A sum of squares for an Ising model with transverse fields on some sites on the complete graph of five sites

Each site has a spin ½ with Pauli matrices X, Y, Z, and a string is a product of these. Enclose the lowest eigenvalue E₀ of
  (a) H = −4Z₁Z₂ − 4Z₁Z₃ − 4Z₁Z₄ − 4Z₁Z₅ − 4Z₂Z₃ − 4Z₂Z₄ − 4Z₂Z₅ − 4Z₃Z₄ − 4Z₃Z₅ − 4Z₄Z₅ − X₁ − 3X₄
  (b) H = Z₁Z₂ + Z₁Z₃ + Z₁Z₄ + Z₁Z₅ + Z₂Z₃ + Z₂Z₄ + Z₂Z₅ + Z₃Z₄ + Z₃Z₅ + Z₄Z₅ − X₁ − 2X₃ − 2X₅

Bounds are rounded outwards (lower ones down, upper ones up). Unless stated otherwise, percentages come from the rounded numbers as printed.

(a) Giving each term its own lowest eigenvalue, E₀ ≥ −44. The aim is to write the energy as a constant plus squares A†A, whose means cannot be negative. H is unchanged by the site permutations (2 3 5) and (2 3). Average the ground state over the group that these generate, and write ≃ between operators that then have equal means. Then H ≃ −12Z₁Z₂ − 4Z₁Z₄ − 12Z₂Z₃ − 12Z₂Z₄ − X₁ − 3X₄. In A†A, two strings with real coefficients leave a cross term only if they commute, and a relative factor i reverses that. Take
  A₁ = 1 + 4Z₁Z₂ − 5Z₁Z₄ + iZ₁Y₄
    A₁†A₁ = 43 + 8Z₁Z₂ − 10Z₁Z₄ − 40Z₂Z₄ − 10X₄
  A₂ = 10Z₁Z₅ − 10Z₂Z₅ − iY₁Z₅
    A₂†A₂ = 201 − 200Z₁Z₂ − 20X₁
Let W = 6A₁†A₁ + A₂†A₂, and compare it with the energy term by term:
operator | coefficient in W | in 20H
Z₁Z₂ | 6·8 − 200 = −152 | −240
Z₁Z₄ | 6·(−10) = −60 | −80
Z₂Z₃ | 0 | −240
Z₂Z₄ | 6·(−40) = −240 | −240
X₁ | −20 | −20
X₄ | 6·(−10) = −60 | −60
1 | 6·43 + 201 = 459 | 0
So 20H ≃ W − 459 − 88Z₁Z₂ − 20Z₁Z₄ − 240Z₂Z₃. As ⟨W⟩ ≥ 0 and no string's mean exceeds 1 in size, E₀ ≥ (−459 − 88 − 20 − 240)/20 = −40.35.

For an upper bound, start from the uniform mixture with Z₁Z₂ = Z₁Z₃ = Z₂Z₄ = Z₂Z₅ = 1. With c = cos θ and s = sin θ, U = exp(iθG/2) has U†PU = cP + i·sPG if P anticommutes with G. Apply U for
  G = Z₂Y₄, c₁ = 40/41, s₁ = −9/41
Only products of the fixed strings have nonzero means in the starting state, so ⟨Z₁Z₂⟩ = ⟨Z₁Z₃⟩ = ⟨Z₁Z₅⟩ = ⟨Z₂Z₃⟩ = ⟨Z₂Z₅⟩ = ⟨Z₃Z₅⟩ = 1, ⟨Z₁Z₄⟩ = ⟨Z₂Z₄⟩ = ⟨Z₃Z₄⟩ = ⟨Z₄Z₅⟩ = c₁ = 40/41, ⟨X₁⟩ = 0, ⟨X₄⟩ = −s₁ = 9/41. This gives ⟨H⟩ = −4 − 4 − 4·(40/41) − 4 − 4 − 4·(40/41) − 4 − 4·(40/41) − 4 − 4·(40/41) − 3·(9/41) = −1651/41 ≤ −40.2682.

Hence −40.35 ≤ E₀ ≤ −40.2682, a gap of 0.20% of the trial energy's depth below the spectrum's mean (at 0). Numerically (uncertified) E₀ ≈ −40.3102, so the upper bound has 51% of the slack. Of the unrounded lower bound's slack in the ground state, in shares rounded to add up, the squares in turn hold 13%, 17%, and the leftover terms 70%.

(b) Term by term, E₀ ≥ −15. H is unchanged by the site permutations (2 4) and (3 5). Average the ground state over the group that these generate, and write ≃ between operators that then have equal means. Then H ≃ 2Z₁Z₂ + 2Z₁Z₃ + 4Z₂Z₃ + Z₂Z₄ + Z₃Z₅ − X₁ − 4X₃. Take
  A₁ = 3 − 3X₁ + 3iY₁Z₂ + 3iY₁Z₄ + iY₁Z₅
    A₁†A₁ = 37 − 18X₁ + 18Z₁Z₂ + 18Z₁Z₄ + 6Z₁Z₅ + 18Z₂Z₄ + 6Z₂Z₅ + 6Z₄Z₅ ≃ 37 − 18X₁ + 36Z₁Z₂ + 6Z₁Z₃ + 18Z₂Z₄ + 12Z₂Z₃
  A₂ = 3Z₁ + 3Z₂ + 2Z₃ + 3Z₄ + 9Z₅ − 8iY₅
    A₂†A₂ = 176 + 18Z₁Z₂ + 12Z₁Z₃ + 18Z₁Z₄ + 54Z₁Z₅ + 12Z₂Z₃ + 18Z₂Z₄ + 54Z₂Z₅ + 12Z₃Z₄ + 36Z₃Z₅ + 54Z₄Z₅ − 144X₅ ≃ 176 + 36Z₁Z₂ + 66Z₁Z₃ + 132Z₂Z₃ + 18Z₂Z₄ + 36Z₃Z₅ − 144X₃
Let W = A₁†A₁ + A₂†A₂:
operator | in W | in 36H
Z₁Z₂ | 36 + 36 = 72 | 72
Z₁Z₃ | 6 + 66 = 72 | 72
Z₂Z₃ | 12 + 132 = 144 | 144
Z₂Z₄ | 18 + 18 = 36 | 36
Z₃Z₅ | 36 | 36
X₁ | −18 | −36
X₃ | −144 | −144
1 | 37 + 176 = 213 | 0
So 36H ≃ W − 213 − 18X₁. Thus E₀ ≥ (−213 − 18)/36 = −77/12 ≥ −6.4167.

For an upper bound, start from the uniform mixture with X₁ = X₃ = X₅ = 1, Z₂Z₄ = −1. Apply U in turn for
  G = Z₁Y₅, c₁ = 24/25, s₁ = −7/25
  G = Y₁Z₃, c₂ = 24/25, s₂ = −7/25
Then ⟨Z₁Z₂⟩ = ⟨Z₁Z₄⟩ = ⟨Z₂Z₃⟩ = ⟨Z₂Z₅⟩ = ⟨Z₃Z₄⟩ = ⟨Z₃Z₅⟩ = ⟨Z₄Z₅⟩ = 0, ⟨Z₁Z₃⟩ = c₁s₂ = −168/625, ⟨Z₁Z₅⟩ = s₁c₂ = −168/625, ⟨Z₂Z₄⟩ = −1, ⟨X₁⟩ = c₁c₂ = 576/625, ⟨X₃⟩ = c₂ = 24/25, ⟨X₅⟩ = c₁ = 24/25. This gives ⟨H⟩ = −168/625 − 168/625 − 1 − 576/625 − 2·(24/25) − 2·(24/25) = −6.2992.

Hence −6.4167 ≤ E₀ ≤ −6.2992, a gap of 1.9% of the trial energy's depth below the spectrum's mean (at 0). Numerically E₀ ≈ −6.3382, so the lower bound has 67% of the slack. The squares hold 27%, 35%, and the leftover terms 38%.